Choosing moments to bound the energy of two tetrahedra that share a corner in the attractive Hubbard model

The seven sites have one orbital each, and the 12 bonds are 1–2–3–4, 5–6–7, 1–3, 1–4, 1–5, 1–6, 1–7, 2–4 and 5–7. The Hamiltonian is H = −Σ tᵢⱼhᵢⱼ + U Σ nᵢ↑nᵢ↓, where hᵢⱼ = Σσ (c†ᵢσ cⱼσ + h.c.) hops along a bond. The hopping tᵢⱼ is 0.5 on 1–2, 1–3, 1–4, 1–5, 1–6 and 1–7, and 1 on the other bonds, with U = −2.

E₀ is the lowest energy of this finite lattice model with four electrons. Which of nine families of constraints raise a lower bound on it most cheaply?

Bounds are rounded outwards (lower ones down, upper ones up). Unless stated otherwise, gaps and percentages come from the printed numbers.

The one-electron levels are −2.581, −2, 0.581 and 1 (four times), so four free electrons close a shell below a gap of 2.581, at a total of −9.16. With the interaction, the best determinant found gives E₀ ≤ −10.33577, and a Lanczos vector of spin 0 over 441 determinants gives E₀ ≤ −10.60996. Their difference, 0.27419, serves as the correlation energy.

A ground state makes the matrix ⟨A†B⟩ positive semidefinite for A, B in any list of operators, and has ⟨A†(Σnᵢ − 4)⟩ = 0, so the least ⟨H⟩ under these conditions is a lower bound. The first list has 1, cᵢσ, nᵢ, nᵢ↑nᵢ↓, cᵢ↑cᵢ↓, the spins Sᵢ and their adjoints. Averaging over spin rotations and the 72 permutations of the sites that preserve H leaves 23 unknown moments, and the bound is −13.16229, which up to rounding is the free value plus U for two pairs. No state has the optimal moments found. They make site 2 empty, single and double with probabilities p₀ = 0.697, p₁ = 0.000 and p₂ = 0.303, for which Cauchy–Schwarz limits √(⟨h₁₂⟩² + ⟨h₂₃⟩² + ⟨h₂₄⟩²) to √(8p₁)(√p₀ + √p₂) = 0.00, yet they have √(0.632² + 1.211² + 1.211²) = 1.83.

At site 2 the equations of motion are
  [c₂↑, H] = −0.5c₁↑ − c₃↑ − c₄↑ − 2n₂↓c₂↑,
  [n₂↓c₂↑, H] = −2n₂↓c₂↑ − 0.5(n₂↓c₁↑ − S⁻₂c₁↓ + c†₁↓c₂↑c₂↓) − (n₂↓c₃↑ − S⁻₂c₃↓ + c†₃↓c₂↑c₂↓) − (n₂↓c₄↑ − S⁻₂c₄↓ + c†₄↓c₂↑c₂↓).
They suggest some of these nine candidates, each taken together with adjoints, spin-rotated images and i ↔ j:
- Hubbard operators: nᵢ↓cᵢ↑ on the 7 sites
- hops: Σσ c†ᵢσ cⱼσ on the 12 bonds
- triplet pairs: cᵢ↑cⱼ↑ on the 12 bonds
- spin-dressed electrons: Sᶻᵢcⱼ↑ + S⁻ᵢcⱼ↓ on the 12 bonds
- pair-dressed holes: c†ⱼ↓cᵢ↑cᵢ↓ on the 12 bonds
- spin-3/2 operators: S⁺ᵢcⱼ↓ on the 12 bonds
- exchange operators: Sᵢ·Sⱼ on the 12 bonds
- distant pair dressings: c†ₖ↓cᵢ↑cᵢ↓ on the 9 pairs i, k two bonds apart
- three-site operators: the spin-½ parts of c†cc, one factor per site, on the 17 connected triples

Each round tries every candidate left. The table gives the share of the remaining gap that it closes, and in brackets the moments that it adds. Of those that close at least 2% and a third of the round's largest share, the best per added moment is kept. A row ends when its family is kept. We stop after three rounds. Figures for sets whose bounds aren't printed use unrounded values.

candidate | round 1 | round 2 | round 3
Hubbard operators | 99% (7)
hops | 91% (24) | 0% (21) | 6% (15)
triplet pairs | 0% (4) | 0% (4) | 0% (4)
spin-dressed electrons | 88% (29) | 38% (27)
pair-dressed holes | 0% (26) | 24% (30) | 65% (33)
spin-3/2 operators | 0% (27) | 0% (23) | 81% (3)
exchange operators | 0% (14) | 0% (14) | 0% (11)
distant pair dressings | 0% (9) | 11% (11) | 8% (17)
three-site operators | 42% (96) | 76% (115) | 97% (121)

round | added | moments | largest block | seconds for the kept set | E₀ ≥ | gap/correlation energy
1 | Hubbard operators | 30 | 6 | 0.05 | −10.62356 | 5.0%
2 | spin-dressed electrons | 57 | 13 | 0.06 | −10.61840 | 3.1%
3 | spin-3/2 operators | 60 | 13 | 0.09 | −10.61159 | 0.59%

The spin-3/2 operators work together with the spin-dressed electrons: they raise the bound by under 0.001 in round 2, but by 0.00681 in round 3. Once the Hubbard operators are in, the gain from hops falls from 2.328 to under 0.001. Leaving one family out of the final set multiplies its gap by 5.1 (Hubbard operators), 8.4 (spin-dressed electrons) and 5.2 (spin-3/2 operators).

Here are some uncertified moments of the optima found, beside the symmetry-averaged trial state's. Spin correlations are left out where the energy needn't fix them yet.

moment | round 1 | round 2 | round 3 | trial state
⟨n₁⟩ | 0.320 | 0.313 | 0.309 | 0.308
⟨n₂⟩ | 0.613 | 0.614 | 0.615 | 0.615
⟨n₁↑n₁↓⟩ | 0.045 | 0.042 | 0.040 | 0.040
⟨n₂↑n₂↓⟩ | 0.141 | 0.141 | 0.140 | 0.140
⟨h₁₂⟩ | 0.582 | 0.579 | 0.577 | 0.575
⟨h₂₃⟩ | 1.183 | 1.184 | 1.187 | 1.188
⟨S₁·S₂⟩ | – | −0.028 | −0.029 | −0.029
⟨S₂·S₃⟩ | – | −0.110 | −0.110 | −0.110

With the multipliers checked in interval arithmetic, the families kept give −10.61159 ≤ E₀ ≤ −10.60996. For other values of U, here is the bracket with the first list and Hubbard operators, and the share of it that one more family closes.

U | −8 | 4 | 8 | 16
E₀ ≤ | −18.588 | −7.597 | −6.889 | −6.288
E₀ ≥ | −18.660 | −7.625 | −6.956 | −6.443
hops | 0% | <0.1% | <0.1% | 3%
triplet pairs | 0% | 0% | <0.1% | <0.1%
spin-dressed electrons | 26% | 62% | 68% | 78%
pair-dressed holes | 45% | 5% | 11% | 24%
spin-3/2 operators | 0% | 0% | <0.1% | 0%
exchange operators | 0% | 0% | <0.1% | 0%
distant pair dressings | 2% | 6% | 2% | 0.1%
three-site operators | 18% | 57% | 44% | 46%